Both bounds from the moments of r₁₂: masses 4/3 and 1 with the repulsion e^(−r/2)/(6r)

In the 3D continuum, two particles around a fixed centre have, in scaled units,
H = 3p₁²/8 + p₂²/2 − 1/r₁ − 1/r₂ + V, with V = e^(−r₁₂/2)/(6r₁₂).
Bound the lowest energy E.

Final and intermediate bounds are rounded outwards (lower ones down, upper ones up), with their terms rounded in the safe direction and Δ down. Gaps come from the printed bounds.

1. The bare state. Without V the ground state is φ = exp(−4r₁/3 − r₂), at −7/6, and the next level is 3/8 higher. That alone gives E ≥ −1.16667. Convolving the two clouds gives u = r₁₂ the density −(18432u/343 − 1024u²/49)e^(−2u) + (18432u/343 + 768u²/49)e^(−8u/3), so
⟨u⟩ = 5295/2744, ⟨u²⟩ = 75/16, ⟨u³⟩ ≈ 13.67500, ⟨u⁴⟩ = 23805/512;
⟨ue^(u/2)⟩ ≈ 7.757213, ⟨u²e^(u/2)⟩ ≈ 24.86742, ⟨u³e^(u/2)⟩ ≈ 95.51246, ⟨u⁴e^(u/2)⟩ ≈ 427.1897, ⟨u⁵e^(u/2)⟩ ≈ 2180.409;
⟨e^(−u/2)/u⟩ ≈ 0.3814064, ⟨e^(−u/2)⟩ ≈ 0.4229577, ⟨ue^(−u/2)⟩ ≈ 0.6512706, ⟨u²e^(−u/2)⟩ ≈ 1.269516, ⟨u³e^(−u/2)⟩ ≈ 2.980652.

2. Lower bounds. For any f(u), write ⟨f⟩φ as fφ plus a part orthogonal to φ. A state's overlap with the first is limited by its ⟨V⟩, and with the second by its excitation energy, through Cauchy–Schwarz. So E ≥ −7/6 + Δ whenever 0 < Δ < 3/8 and ⟨f⟩²/Δ ≥ ⟨f²/V⟩ + Var f/(3/8 − Δ).
f = 1 is Bazley's choice: ⟨1/V⟩ ≤ 46.544 allows Δ = 0.02148, so E ≥ −1.14519.
f = 1 − 0.21u: f² = 1 − 0.42u + 0.0441u², ⟨f⟩ ≥ 0.59477, ⟨f²/V⟩ ≤ 9.1500 and Var f ≤ 0.04251. As 0.59477²/0.03813 ≥ 9.1500 + 0.04251/(3/8 − 0.03813), E ≥ −1.12854.
f = 1 − 0.4u + 0.038u²: f² = 1 − 0.8u + 0.236u² − 0.0304u³ + 0.001444u⁴, ⟨f⟩ ≥ 0.40625, ⟨f²/V⟩ ≤ 3.3970 and Var f ≤ 0.04889. As 0.40625²/0.04654 ≥ 3.3970 + 0.04889/(3/8 − 0.04654), E ≥ −1.12013.

3. Upper bounds. The trial state g(u)φ lies ⟨(7/8)g′² + Vg²⟩/⟨g²⟩ above −7/6.
g = 1: E ≤ −7/6 + 0.063568 ≤ −1.10309.
g = 1 + 0.07u: g² = 1 + 0.14u + 0.0049u² and g′² = 0.0049, so E ≤ −7/6 + (0.004288 + 0.073969)/1.2931 ≤ −1.10614.
A quadratic term would gain less than 0.00010 (uncertified).

Result: −1.12013 ≤ E ≤ −1.10614. Relative to the trial energy's rise above step 1, 0.06053, the gaps are 64.5% (constant f), 37.0% (linear f) and 23.1% (quadratic f).

Second case. Two particles around a fixed centre have, in scaled units,
H = 3p₁²/8 + p₂²/2 − 1/r₁ − 1/r₂ + V, with V = e^(−r₁₂/2)/(10r₁₂).

1. The bare state. As in the last case.

2. Lower bounds. Now E ≥ −7/6 + Δ whenever 0 < Δ < 3/8 and ⟨f⟩²/Δ ≥ ⟨f²/V⟩ + Var f/(3/8 − Δ).
f = 1 is Bazley's choice: ⟨1/V⟩ ≤ 77.573 allows Δ = 0.01289, so E ≥ −1.15378.
f = 1 − 0.21u: f² = 1 − 0.42u + 0.0441u², ⟨f⟩ ≥ 0.59477, ⟨f²/V⟩ ≤ 15.250 and Var f ≤ 0.04251. As 0.59477²/0.02301 ≥ 15.250 + 0.04251/(3/8 − 0.02301), E ≥ −1.14366.
f = 1 − 0.4u + 0.038u²: f² = 1 − 0.8u + 0.236u² − 0.0304u³ + 0.001444u⁴, ⟨f⟩ ≥ 0.40625, ⟨f²/V⟩ ≤ 5.6617 and Var f ≤ 0.04889. As 0.40625²/0.02844 ≥ 5.6617 + 0.04889/(3/8 − 0.02844), E ≥ −1.13823.

3. Upper bounds. The trial state g(u)φ lies ⟨(7/8)g′² + Vg²⟩/⟨g²⟩ above −7/6.
g = 1: E ≤ −7/6 + 0.038141 ≤ −1.12852.
g = 1 + 0.04u: g² = 1 + 0.08u + 0.0016u² and g′² = 0.0016, so E ≤ −7/6 + (0.0014 + 0.041629)/1.1618 ≤ −1.12963.
A quadratic term would gain less than 0.00006 (uncertified).

Result: −1.13823 ≤ E ≤ −1.12963. Relative to the trial energy's rise above step 1, 0.03704, the gaps are 65.2% (constant f), 37.9% (linear f) and 23.2% (quadratic f).

Third case. Two particles around a fixed centre have, in scaled units,
H = 3p₁²/8 + p₂²/2 − 1/r₁ − 1/r₂ + V, with V = e^(−r₁₂/2)/(20r₁₂).

1. The bare state. As in the last case.

2. Lower bounds. Now E ≥ −7/6 + Δ whenever 0 < Δ < 3/8 and ⟨f⟩²/Δ ≥ ⟨f²/V⟩ + Var f/(3/8 − Δ).
f = 1 is Bazley's choice: ⟨1/V⟩ ≤ 155.15 allows Δ = 0.00644, so E ≥ −1.16023.
f = 1 − 0.21u: f² = 1 − 0.42u + 0.0441u², ⟨f⟩ ≥ 0.59477, ⟨f²/V⟩ ≤ 30.500 and Var f ≤ 0.04251. As 0.59477²/0.01155 ≥ 30.500 + 0.04251/(3/8 − 0.01155), E ≥ −1.15512.
f = 1 − 0.4u + 0.038u²: f² = 1 − 0.8u + 0.236u² − 0.0304u³ + 0.001444u⁴, ⟨f⟩ ≥ 0.40625, ⟨f²/V⟩ ≤ 11.324 and Var f ≤ 0.04889. As 0.40625²/0.01440 ≥ 11.324 + 0.04889/(3/8 − 0.01440), E ≥ −1.15227.

3. Upper bounds. The trial state g(u)φ lies ⟨(7/8)g′² + Vg²⟩/⟨g²⟩ above −7/6.
g = 1: E ≤ −7/6 + 0.019071 ≤ −1.14759.
g = 1 + 0.02u: g² = 1 + 0.04u + 0.0004u² and g′² = 0.0004, so E ≤ −7/6 + (0.00035 + 0.019930)/1.0790 ≤ −1.14787.
A quadratic term would gain less than 0.00003 (uncertified).

Result: −1.15227 ≤ E ≤ −1.14787. Relative to the trial energy's rise above step 1, 0.0188, the gaps are 65.7% (constant f), 38.6% (linear f) and 23.4% (quadratic f).